Ground-state bootstrap of a Kerr oscillator with two- and four-photon driving

A bosonic mode a has, with no cut-off on the number of quanta,
  H = a†²a² − 2a†a + 0.5(a†² + a²) + 0.25(a†⁴ + a⁴).
Bound its lowest eigenvalue E₀ on both sides.

Bounds, including derived ones, are rounded outwards (lower ones down, upper ones up). Widths, growth factors and percentages come from the printed numbers, and keep two significant digits.

Means are taken in a ground state, averaged over a → −a and complex conjugation, so they are real. The equation of motion is
  [a, H] = a†³ + 2a†a² + a† − 2a
For y(m, n) = ⟨a†ᵐaⁿ⟩, stationarity is the recursion
  −n y(m + 3, n − 1) + 2(m − n) y(m + 1, n + 1) + m y(m − 1, n + 3) − 1.5n(n − 1) y(m + 2, n − 2) − n y(m + 1, n − 1) + (m − n)(m + n − 3) y(m, n) + m y(m − 1, n + 1) + 1.5m(m − 1) y(m − 2, n + 2) − n(n − 2)(n − 1) y(m + 1, n − 3) − 0.5n(n − 1) y(m, n − 2) + 0.5m(m − 1) y(m − 2, n) + m(m − 2)(m − 1) y(m − 3, n + 1) − 0.25n(n − 3)(n − 2)(n − 1) y(m, n − 4) + 0.25m(m − 3)(m − 2)(m − 1) y(m − 4, n) = 0
Some of its first cases, as ⟨[O, H]⟩ = 0, are
  O = a²: 6⟨a†a³⟩ + ⟨a²⟩ + 2⟨a†a⟩ + 1 = 0
  O = a†a³: −⟨a⁶⟩ + 7⟨a†²a⁴⟩ − ⟨a⁴⟩ + 11⟨a†a³⟩ + 3⟨a†²a²⟩ + 6⟨a²⟩ + 3⟨a†a⟩ = 0
  O = a⁴: 8⟨a†a⁵⟩ + 4⟨a†³a³⟩ + 4⟨a⁴⟩ + 4⟨a†a³⟩ + 18⟨a†²a²⟩ + 6⟨a²⟩ + 24⟨a†a⟩ + 6 = 0
  O = a†a⁵: −⟨a⁸⟩ + 8⟨a†²a⁶⟩ + 5⟨a†⁴a⁴⟩ − ⟨a⁶⟩ + 12⟨a†a⁵⟩ + 5⟨a†²a⁴⟩ + 30⟨a†³a³⟩ + 10⟨a†a³⟩ + 60⟨a†²a²⟩ + 30⟨a†a⟩ = 0
No operator lowers the ground energy, so ⟨O†[H, O]⟩ ≥ 0:
  O = a: −⟨a⁴⟩ − 2⟨a†²a²⟩ − ⟨a²⟩ + 2⟨a†a⟩ ≥ 0
  O = a†: ⟨a⁴⟩ + 2⟨a†²a²⟩ + ⟨a²⟩ + 2⟨a†a⟩ − 2 ≥ 0
  O = a†a: −4⟨a⁴⟩ − 2⟨a²⟩ ≥ 0
  O = a²: −2⟨a†a⁵⟩ − 4⟨a†³a³⟩ − 3⟨a⁴⟩ − 2⟨a†a³⟩ + 2⟨a†²a²⟩ − ⟨a²⟩ ≥ 0
  O = a†²: 2⟨a†a⁵⟩ + 4⟨a†³a³⟩ + 7⟨a⁴⟩ + 2⟨a†a³⟩ + 22⟨a†²a²⟩ + 5⟨a²⟩ + 16⟨a†a⟩ − 4 ≥ 0

A product of two consecutive integers is nonnegative, so it may be subtracted:
  H − 0.0026(a†a − 1)(a†a − 2) − 0.0086(a†a − 2)(a†a − 3) − 0.43(a†a − 3)(a†a − 4) = 0.25(a†⁴ + a⁴) + 0.5588a†²a² + 0.5(a†² + a²) + 0.6196a†a − 5.2168
This equals −6 + v†Gv, where the positive pivots of G's Gaussian elimination show that it is a sum of squares:
  v = (a², a†², 1), G = [0.4039, 0.25, 0.31; 0.25, 0.1549, 0.19; 0.31, 0.19, 0.4734], pivots ≈ 0.40, 1.6×10⁻⁴, 0.21
So E₀ ≥ −6. With squares only, the optimum has ⟨(a†a − 3)(a†a − 4)⟩ = −0.24, which no whole number of quanta allows. Imposing (a†a − 1)(a†a − 2) ≥ 0, (a†a − 2)(a†a − 3) ≥ 0 and (a†a − 3)(a†a − 4) ≥ 0, chosen near the mean number of quanta that diagonalization gives, closes 4.7% of its distance from the best upper bound found below.

By themselves, squares O†O with O above degree 2 add nothing, since their leading terms can't cancel. They count in the rows that impose both ⟨O†O⟩ ≥ 0 and ⟨O†[H, O]⟩ ≥ 0, which do not use the products. The table has the least and greatest ⟨H⟩ that the constraints allow, for all O up to a degree, from exactly checked semidefinite duals. The width between them is relative to 1.46, the best upper bound's gain over the best coherent state, whose energy is about −2.25.

constraints | free moments | lower | upper | width | seconds
squares only | 5 | −5.84 | none | — | 0.02
squares and such products | 5 | −5.74 | none | — | 0.03
both, degree 2 | 6 | −5.84 | −0.59 | 3.6 | 0.04
both, degree 3 | 8 | −5.21 | −1.28 | 2.7 | 0.06
both, degree 4 | 10 | −3.742 | −1.73 | 1.4 | 0.07
both, degree 5 | 12 | −3.7126 | −3.52 | 0.13 | 0.1
both, degree 6 | 14 | −3.71142783 | −3.678 | 0.023 | 0.2
both, degree 7 | 16 | −3.71142783 | −3.71142782 | 6.8×10⁻⁹ | 0.5

A trial state with 70 oscillator states gives E₀ ≤ −3.71142782. With constraints left out at degree 6, and a looser tolerance that alone can cost up to 2×10⁻⁸, each bound's distance from the opposite end of the best interval, [−3.71142783, −3.71142782], grows by the factor in brackets:

restriction | lower | upper
O above degree 2 only annihilates | −5.19 (×1.5×10⁸) | −0.74 (×89)
O above degree 2 has at most one creation operator | −4.82 (×1.1×10⁸) | −1.18 (×76)
⟨O†[H, O]⟩ ≥ 0 only to degree 5, stationarity kept | −3.71142784 (×2.0) | −3.678 (×1.0)
⟨O†O⟩ only to degree 5 | −3.7114291 (×130) | −3.59 (×3.6)

With ⟨H⟩ at most the trial state's energy, the constraints bound other means, beside uncertified values.

mean of | certified at degree 6 | an optimum with squares only
a†a | [2.38520, 2.38521] | 3.52
a†²a² | [4.94742, 4.94743] | 8.88
a†² + a² | [−1.30795, −1.30794] | −0.91

The best coherent state, rounded to a = 0.9 + 1.1i, gives E₀ ≤ −2.239. On the Fock states |0⟩, |2⟩, |4⟩, |6⟩, |8⟩,
  H = [0, 0.5√2, 0.5√6, 0, 0; 0.5√2, −2, √3, 1.5√10, 0; 0.5√6, √3, 4, 0.5√30, √105; 0, 1.5√10, 0.5√30, 18, √14; 0, 0, √105, √14, 40],
and the vector (−0.12, 1, −0.24, −0.2, 0.07) gives E₀ ≤ −3.46. The ratio ⟨a†²a²⟩/⟨a†a⟩² is in [0.8696, 0.8697], so the number distribution is narrower than Poisson's.